Beyond T2 with three-electron density matrices: formyl cyanide (NCCHO) with C1–C2 at 2.9 Å, (6e, 6o)

The model geometry is planar Cs, with these bond lengths in Å: C1–O 1.19; C1–C2 1.45; C2–N 1.14; C1–H 1.12. Angles: C1–C2–N 180°, O–C1–C2 127°, H–C1–C2 110°. From there C1–C2 is set to 2.9 Å, the pieces moving rigidly. H is the Coulomb Hamiltonian of 6 electrons in the 6 natural orbitals of a ¹A′ CASSCF/def2-SVP solution, with 11 inner orbitals (10 a′, 1 a″) kept full. This finite model is defined by its integrals in double precision, and its lower bounds say nothing about the continuum.

Orbitals (Cs labels; main atomic weights):
1 (a′): σ(C1–H); H 1s 39%, C1 2s 30%, C1 2p 30%
2 (a″): π(C1–O); O 2p 64%, C1 2p 35%
3 (a′): σ(C1–C2); C2 2p 34%, C2 2s 26%, C1 2p 22%
4 (a′): σ*(C1–C2); C1 2p 33%, C2 2p 18%, C2 2s 17%
5 (a″): π*(C1–O); C1 2p 64%, O 2p 34%
6 (a′): σ*(C1–H); H 1s 51%, C1 2p 29%

The determinant Φ with occupations |222000⟩ lies at −205.2084 hartree. E is H's lowest singlet eigenvalue, in millihartree (mEh) from there, and −E will be called the correlation energy. How much of the gap that the two-electron conditions leave do the four three-electron conditions close, and which of them matter?

Energy bounds are rounded outwards (lower ones down, upper ones up). The gaps and percentages that follow come from the printed numbers.

⟨H⟩ is linear in the one- and two-electron density matrices (the moments), so its minimum under conditions that every state obeys is a lower bound, here certified in interval arithmetic. The minimizing moments are called the optimum. With annihilators a, occupations n = a†a and their total N, ⟨B†B⟩ ≥ 0 for any linear combination B of monomials aa (D), a†a† (Q) or a†a (G). For aaa (T1) or a†aa (T2), the three-electron terms cancel in ⟨B†B + BB†⟩ ≥ 0. The moments are spin-invariant, and obey the sum rules ⟨X(N − 6)⟩ = ⟨XS_z⟩ = 0 for X = 1 or a†a.

Full CI (95 ¹A′ functions) gives a state Ψ with the leading weights |222000⟩ 0.798, |220200⟩ 0.152, |202020⟩ 0.031, |200220⟩ 0.0055, |022002⟩ 0.0047, |022101⟩ 0.0014. Ψ proves E ≤ −133.8263 and is numerically exact, so a lower bound's gap to that is its own slack. With two-electron moments alone:
conditions | E ≥ | gap | gap over −E | seconds
DQG | −141.12 | 7.2937 | 5.5% | 0.07
DQG+T1 | −135.222 | 1.3957 | 1.0% | 0.1
DQG+T1+T2 | −133.9487 | 0.1224 | 0.091% | 0.5

T1 and T2 each ask only that a sum of two squares be positive. With three-electron moments as further unknowns, each square can be held positive alone: ⟨B†B⟩ ≥ 0 for B of type aaa (D3) and a†a†a† (Q3), which add up to T1, and a†aa (E3) and a†a†a (F3), which add up to T2. The sum rules, now also with X = a†a†aa, tie the 20 electron triples to the 15 pairs. The unknowns grow from 204 to 1,579, and the new conditions are matrices of these sizes, by spatial symmetry.
operators | a′ | a″
D3, Q3, spin 1/2 | 36 | 34
D3, Q3, spin 3/2 | 8 | 12
E3, F3, spin 1/2 | 112 | 104
E3, F3, spin 3/2 | 44 | 46

Each line below adds some of them to DQG+T1+T2. An eigenvalue is the least value of a condition's mean square over B with coefficients of norm 1, and the last column has those below −10⁻⁵ of the conditions left out, at the optimum found. That optimum is uncertified. Its three-electron moments do not enter ⟨H⟩ and need not be unique, so one violated inequality can sometimes be mended at no cost, even where the whole condition cannot.
added | E ≥ | gap over −E | share of the DQG+T1+T2 gap closed | seconds | eigenvalues
D3 and Q3 | −133.9435 | 0.088% | 4.2% | 3.2 | E3 −0.0021, F3 −0.0020
E3 | −133.8512 | 0.019% | 80% | 4.4 | D3 −0.00001, Q3 −0.00045, F3 −0.00058
F3 | −133.8546 | 0.021% | 77% | 4.3 | D3 −0.00079, Q3 −0.00002, E3 −0.00090
E3 and F3 | −133.8300 | 0.0028% | 97% | 5.5 | –
all four | −133.8296 | 0.0025% | 97% | 5.9 | –

With D3 and Q3, the optimum violates E3, for example on orbitals 2 [π(C1–O)], 4 [σ*(C1–C2)] and 5 [π*(C1–O)]. Take B₁ = a†₅↓a₄↑a₂↑ and B₂ = a†₂↓a₅↑a₄↑.
rounded mean of | Ψ | optimum
B₁†B₁ = n₂↑n₄↑(1−n₅↓) = n₂↑n₄↑ − n₂↑n₄↑n₅↓ | 0.1547 | 0.1550
B₂†B₂ = (1−n₂↓)n₄↑n₅↑ | 0.0057 | 0.0054
B₁†B₂ = n₄↑a†₂↑a†₂↓a₅↓a₅↑ | −0.0296 | −0.0298
In the last column the cross term's size exceeds the Cauchy–Schwarz limit √(0.1550×0.0054) = 0.0289. For B = B₁ + 5B₂, ⟨B†B⟩ = 0.1550 + 25×0.0054 − 10×0.0298 = −0.0080, against 0.0012 in Ψ. T2 lets this pass, because the optimum's ⟨BB†⟩ is about 19, which makes up for it. Imposing this 2×2 block alone gives E ≥ −133.9429, closing 0.5% of the gap of that rung.

With E3, the optimum violates F3, for example on orbitals 1 [σ(C1–H)], 2 [π(C1–O)], 3 [σ(C1–C2)], 4 [σ*(C1–C2)] and 5 [π*(C1–O)]. Take B₁ = a†₄↑a†₄↓a₁↓, B₂ = a†₃↑a†₃↓a₁↓, B₃ = a†₁↑a†₅↓a₂↓ and B₄ = a†₁↑a†₂↑a₅↑.
rounded mean of | Ψ | optimum
B₁†B₁ = n₁↓(1−n₄↑)(1−n₄↓) = n₁↓ − n₁↓n₄↑ − n₁↓n₄↓ + n₁↓n₄↑n₄↓ | 0.82973 | 0.82972
B₂†B₂ = n₁↓(1−n₃↑)(1−n₃↓) | 0.15758 | 0.15755
B₃†B₃ = (1−n₁↑)n₂↓(1−n₅↓) | 0.00869 | 0.00868
B₄†B₄ = (1−n₁↑)(1−n₂↑)n₅↑ | 0.00043 | 0.00044
B₁†B₂ = n₁↓a†₃↑a†₃↓a₄↓a₄↑ | −0.36104 | −0.36103
B₁†B₃ = a†₁↓a₄↓a₄↑a†₁↑a†₅↓a₂↓ = −a†₁↑a†₁↓a†₅↓a₄↓a₄↑a₂↓ | 0.00008 | 0.00010
B₁†B₄ = a†₁↓a₄↓a₄↑a†₁↑a†₂↑a₅↑ = −a†₁↑a†₁↓a†₂↑a₅↑a₄↓a₄↑ | −0.00083 | −0.00093
B₂†B₃ = a†₁↓a₃↓a₃↑a†₁↑a†₅↓a₂↓ = −a†₁↑a†₁↓a†₅↓a₃↓a₃↑a₂↓ | −0.00028 | −0.00036
B₂†B₄ = a†₁↓a₃↓a₃↑a†₁↑a†₂↑a₅↑ = −a†₁↑a†₁↓a†₂↑a₅↑a₃↓a₃↑ | 0.00041 | 0.00084
B₃†B₄ = (1−n₁↑)a†₂↑a†₂↓a₅↓a₅↑ | −0.00176 | −0.00174
For B = 3B₁ + 7B₂ − 2B₃ − 11B₄, the last column gives ⟨B†B⟩ = 9×0.82972 + 49×0.15755 + 4×0.00868 + 121×0.00044 − 42×0.36103 − 12×0.00010 + 66×0.00093 + 28×0.00036 − 154×0.00084 − 44×0.00174 = −0.02353, against 0.03318 in Ψ. T2 lets this pass, because the optimum's ⟨BB†⟩ is about 107, which makes up for it. Imposing this 4×4 block alone gains next to nothing.

With F3, the optimum violates E3, for example on orbitals 1 [σ(C1–H)], 2 [π(C1–O)], 3 [σ(C1–C2)], 5 [π*(C1–O)] and 6 [σ*(C1–H)]. Take B₁ = a†₃↓a₁↓a₁↑, B₂ = a†₃↓a₂↓a₂↑, B₃ = a†₃↓a₅↓a₅↑ and B₄ = a†₃↓a₆↓a₆↑.
rounded mean of | Ψ | optimum
B₁†B₁ = n₁↑n₁↓(1−n₃↓) = n₁↑n₁↓ − n₁↑n₁↓n₃↓ | 0.15796 | 0.15796
B₂†B₂ = n₂↑n₂↓(1−n₃↓) | 0.15406 | 0.15406
B₃†B₃ = (1−n₃↓)n₅↑n₅↓ | 0.00586 | 0.00586
B₄†B₄ = (1−n₃↓)n₆↑n₆↓ | 0.00150 | 0.00151
B₁†B₂ = (1−n₃↓)a†₁↑a†₁↓a₂↓a₂↑ | 0.00064 | 0.00067
B₁†B₃ = (1−n₃↓)a†₁↑a†₁↓a₅↓a₅↑ | −0.00325 | −0.00335
B₁†B₄ = (1−n₃↓)a†₁↑a†₁↓a₆↓a₆↑ | −0.01281 | −0.01278
B₂†B₃ = (1−n₃↓)a†₂↑a†₂↓a₅↓a₅↑ | −0.02945 | −0.02935
B₂†B₄ = (1−n₃↓)a†₂↑a†₂↓a₆↓a₆↑ | −0.00033 | −0.00043
B₃†B₄ = (1−n₃↓)a†₅↑a†₅↓a₆↓a₆↑ | 0.00009 | −0.00016
For B = B₁ + 2B₂ + 10B₃ + 8B₄, the last column gives ⟨B†B⟩ = 0.15796 + 4×0.15406 + 100×0.00586 + 64×0.00151 + 4×0.00067 − 20×0.00335 − 16×0.01278 − 40×0.02935 − 32×0.00043 − 160×0.00016 = −0.02532, against 0.01464 in Ψ. T2 lets this pass, because the optimum's ⟨BB†⟩ is about 126, which makes up for it. Imposing this 4×4 block alone gains next to nothing.

The optima can be compared with Ψ. In this selection, n with no arrow counts both spins.
rounded mean of | Ψ | all four | DQG+T1+T2 | DQG
n₁ | 1.979 | 1.979 | 1.979 | 1.973
n₂ | 1.923 | 1.923 | 1.923 | 1.918
n₃ | 1.679 | 1.679 | 1.678 | 1.673
n₄ | 0.323 | 0.323 | 0.324 | 0.329
n₅ | 0.078 | 0.078 | 0.078 | 0.085
n₆ | 0.018 | 0.018 | 0.018 | 0.023
a†₄↑a†₄↓a₃↓a₃↑ | −0.364 | −0.364 | −0.364 | −0.366
a†₅↑a†₅↓a₂↓a₂↑ | −0.187 | −0.187 | −0.187 | −0.189
a†₆↑a†₆↓a₁↓a₁↑ | −0.077 | −0.077 | −0.077 | −0.086

So −133.8296 ≤ E ≤ −133.8263. The three-electron conditions divide the gap by about 0.1224/0.0033 = 37, for 12 times the run time.